24 + 24 unequal charges on the sphere S³ with the Riesz repulsion 1/r²

48 classical particles lie on the unit sphere in ℝ⁴: 24 of kind A with charge q = 1 and 24 of kind B with charge q = 10. A pair at chord distance r has the energy qq′ times 1/r². Enclose the lowest total energy E₀.

Bounds are rounded outwards (lower ones down, upper ones up). Unless stated otherwise, gaps come from the printed bounds.

With t = x·y = 1 − r²/2, two unit charges have f(t) = 1/(2 − 2t). The zonal polynomials of S³ are P₁ = t, P₂ = (4t² − 1)/3, P₃ = 2t³ − t, P₄ = (16t⁴ − 12t² + 1)/5, … By the addition theorem, Σ_ij z_i z_j P_k(t_ij) ≥ 0 for any weights z.

First take z = q. Then any h = Σ c_k P_k ≤ f with c₁, c₂, … ≥ 0 gives E₀ ≥ [69696c₀ − 2424h(1)]/2, as Σq = 264 and Σq² = 2424. That is the Delsarte–Yudin problem for M = 2904/101 ≈ 28.752 equal particles. If their low multipoles vanished, a particle's partners would have Σ t^j = M⟨t^j⟩ − 1, with the uniform average ⟨t^j⟩, that is −1, 6.1881, −1, 2.5941, −1, 1.2463, … The best h of degree m touches f at the nodes t of their Gauss or Radau rule, with weights w, and proves 1212 Σ w f. The table uses the unrounded t and w.
m | t (w) | f(t) | lower bound
1 | −0.036 (27.75) | 0.4826 | 16233
2 | −1 (5.35), 0.194 (22.41) | 0.2500, 0.6203 | 18465
3 | −0.535 (13.08), 0.408 (14.67) | 0.3258, 0.8452 | 20196
4 | −1 (1.75), −0.344 (14.3), 0.485 (11.7) | 0.2500, 0.3720, 0.9700 | 20734
5 | −0.767 (5.28), −0.168 (12.67), 0.528 (9.8) | 0.2830, 0.4282, 1.058 | 20961

A single h touches f at the same t for all pairs, whatever their charges. Instead give pairs of the kinds a and b their own h_ab = c_ab + Σ G_k[a, b] P_k ≤ f. If the matrices G_k are positive semidefinite, each multipole term T_k = ½ Σ_ij q_i q_j G_k[a_i, a_j] P_k(t_ij) is nonnegative, and E is a constant plus Σ_pairs qq′(f − h_ab) + Σ T_k. A certificate of degree 4, checked in interval arithmetic, is
h_AA = 0.6994 + 1.075 P₁ + 1.013 P₂ + 0.876 P₃ + 0.488 P₄
h_AB = 0.707 + 0.97 P₁ + 0.845 P₂ + 0.594 P₃ + 0.261 P₄
h_BB = 0.6929 + 0.876 P₁ + 0.705 P₂ + 0.416 P₃ + 0.144 P₄
The G_k pass an exact positivity test, with determinants 0.00080, 0.00014, 0.012, 0.0022. The constant is qq′c_ab for each pair, less ½q² Σ_k G_k[a, a] for each particle:
E₀ ≥ 276 × 0.6994 + 5760 × 0.707 + 27600 × 0.6929 − 12 × 3.452 − 1200 × 2.141 = 20778.7704.

Semidefinite programs give the best certificates. The middle columns are the dual optimum's nearest shell with at least 0.05 partners, as t (partners), and are uncertified.
degree | A around A | A around B | B around B | lower bound | seconds
1 | 0.027 (23) | −0.007 (24) | −0.043 (23) | 16236 | 0.08
2 | 0.29 (19.65) | 0.239 (19.09) | 0.183 (18.63) | 18473 | 0.1
4 | 0.677 (14.17) | 0.574 (8.41) | 0.46 (10.14) | 20791 | 0.2
6 | 0.832 (5.13) | 0.672 (5.96) | 0.49 (8.89) | 21122.2 | 0.3
8 | 0.858 (1.89) | 0.695 (5.9) | 0.489 (8.79) | 21155.1 | 0.2
13 | 0.867 (0.35) | 0.713 (5.64) | 0.492 (8.46) | 21184.0 | 0.5
22 | 0.868 (0.39) | 0.713 (5.63) | 0.492 (8.45) | 21184.3 | 0.8

The best of 800 numerical descents has its nearest pairs in these ranges (up to four in a row).
pairs | t (partners) | energy of all such pairs
A around A | 0.92 (0.08), 0.68 to 0.66 (0.17), 0.57 to 0.32 (7.83), 0.11 to 0.08 (0.42) | 173.5
A around B | 0.77 to 0.7 (5.75), 0.62 to 0.56 (0.25), 0.19 to 0.13 (0.25), 0.04 to −0.05 (11.5) | 4316.1
B around B | 0.53 to 0.46 (8), 0.07 to −0.08 (6), −0.47 to −0.53 (8), −1 (1) | 16705.5
So 21184.3 ≤ E₀ ≤ 21195.1. Relative to the correlation energy (the 12441 saved over random positions), the gap is 1.9% with a single h of degree 5, and with matrices 40% at degree 1, 22% at 2, 3.2% at 4, 0.59% at 6, 0.32% at 8, 0.089% at 13 and 0.087% at 22.

From unrounded values, the last gap comes from f − h on BB pairs (20%), f − h on AB pairs (18%), T₆ (15%), T₈ (12%) and other terms, each no larger (35% in all). In the degree-22 certificate, the top eigenvectors of G₁, G₂, …, times the charges, weight a B 8.17, 6.97, 5.5, 4.04, 2.52, 1.06, −0.16, −1.15 times as much as an A, against the charge ratio 10.